First stop band for sound in a laminate of five layers

Longitudinal waves cross an infinite laminate of period 1, obeying −(p u′)′ = λ w u with λ = (2πν)². Its layers have thicknesses d = 0.15, 0.05, 0.2, 0.25 and 0.35, moduli p = 50, 4, 1, 50 and 2, and densities w = 1.5, 2, 3, 2 and 5. Bound the frequencies ν₁ and ν₂ at the edges of the first gap.

Bounds are rounded outwards (lower ones down, upper ones up). Percentages come from the printed numbers, and those after “at least” are rounded down.

The edges are the two lowest antiperiodic eigenvalues λⱼ = 1/xⱼ, and by Hadamard's theorem the period's transfer matrix has (2 + tr T)/4 = Π(1 − λxⱼ). A layer with r = d/p, m = wd and φ² = λrm multiplies (u, pu′) by [[cos φ, r sin φ/φ], [−λm sin φ/φ, cos φ]]. The running product T is a power series with exact rational coefficients, shown here cut short and rounded:

through layer | r | m | T₁₁ | T₁₂ | T₂₁ | T₂₂
1 | 0.003 | 0.225 | 1 − 0.0003375λ + 1.8984×10⁻⁸λ² | 0.003 − 3.3750×10⁻⁷λ | −0.225λ + 2.5313×10⁻⁵λ² | 1 − 0.0003375λ + 1.8984×10⁻⁸λ²
2 | 0.0125 | 0.1 | 1 − 0.003775λ + 1.1974×10⁻⁶λ² | 0.0155 − 9.0354×10⁻⁶λ | −0.325λ + 0.00022052λ² | 1 − 0.0012625λ + 3.9128×10⁻⁷λ²
3 | 0.2 | 0.6 | 1 − 0.128775λ + 0.0021718λ² | 0.2155 − 0.0051915λ | −0.925λ + 0.033986λ² | 1 − 0.0705625λ + 0.00086756λ²
4 | 0.005 | 0.5 | 1 − 0.13465λ + 0.0025049λ² | 0.2205 − 0.0058158λ | −1.425λ + 0.099738λ² | 1 − 0.17956λ + 0.0035967λ²
5 | 0.175 | 1.75 | 1 − 0.53715λ + 0.057214λ² | 0.3955 − 0.079936λ | −3.175λ + 0.64290λ² | 1 − 0.71856λ + 0.064873λ²

The full, unrounded product has
(2 + tr T)/4 ≈ 1 − 0.3139281 λ + 0.03052177 λ² − 0.001134909 λ³ + 2.214618×10⁻⁵ λ⁴ − 2.651981×10⁻⁷ λ⁵ + …

The xⱼ are the Green's operator's eigenvalues, all positive, and Newton's identities give its traces sₙ = Σ xⱼⁿ:
s₁ = Σr Σm/4 = 0.3955×3.175/4 = 0.313928125
s₂ ≈ 0.3139281 s₁ − 0.03052177 × 2 ≈ 0.03750732
s₃ ≈ 0.3139281 s₂ − 0.03052177 s₁ + 0.001134909 × 3 ≈ 0.005597687
s₄ ≈ 0.3139281 s₃ − 0.03052177 s₂ + 0.001134909 s₁ − 2.214618×10⁻⁵ × 4 ≈ 0.0008801766
s₅ ≈ 0.3139281 s₄ − 0.03052177 s₃ + 0.001134909 s₂ − 2.214618×10⁻⁵ s₁ + 2.651981×10⁻⁷ × 5 ≈ 0.0001424019

Since x₁ ≤ s₁, ν₁ ≥ 0.284 (Lyapunov, Krein). The ratio sₙ/sₙ₋₁ bounds x₁ from below, being a weighted mean of the xⱼ. Likewise the roots of (s₃ − xs₂)(s₅ − xs₄) = (s₄ − xs₃)² are Ritz values, and bound x₁ and x₂ from below. From these s₂ to s₅, x² − 0.246676x + 0.0133478 ≈ 0, so x₁ ≥ 0.16651 and x₂ ≥ 0.0801. Each leaves less of s₅ for the other: x₁⁵ + x₂⁵ ≤ s₅, with x₂ ≤ x₁, gives x₁ ≤ 0.16931 and x₂ ≤ 0.108. The exact traces confirm all four. Without rounding, in terms of ν = 1/(2π√x), and ending at other traces, against a true gap of about 0.1320 (uncertified, from the roots of 2 + tr T):

last trace | ν₁ | ν₂ | share of the gap proved
1 | ≥ 0.284 | ≥ 0.401 | none
2 | [0.361, 0.461] | ≥ 0.430 | none
3 | [0.377, 0.412] | ≥ 0.438 | 19.7%
4 | [0.383, 0.399] | [0.451, 0.918] | 39.4%
5 | [0.3868, 0.3901] | [0.485, 0.563] | 71.9%
6 | [0.38779, 0.38811] | [0.512, 0.526] | 93.9%
7 | [0.387900, 0.387925] | [0.5187, 0.5207] | 99.1%
8 | [0.3879090, 0.3879110] | [0.51973, 0.52001] | 99.9%
9 | [0.3879097, 0.3879099] | [0.519881, 0.519921] | 99.98%

Nine traces take 19 ms and forbid 0.3879099 < ν < 0.519881, a band 29% as wide as its central frequency. By their upper bounds, the two edges supply at least 53% and 29% of s₁, and 85% and 14% of s₃. The travel time is Σ√(rm) ≈ 0.02598 + 0.03536 + 0.3464 + 0.05000 + 0.5534, so Bragg's condition gives ν ≈ 0.494, inside the gap.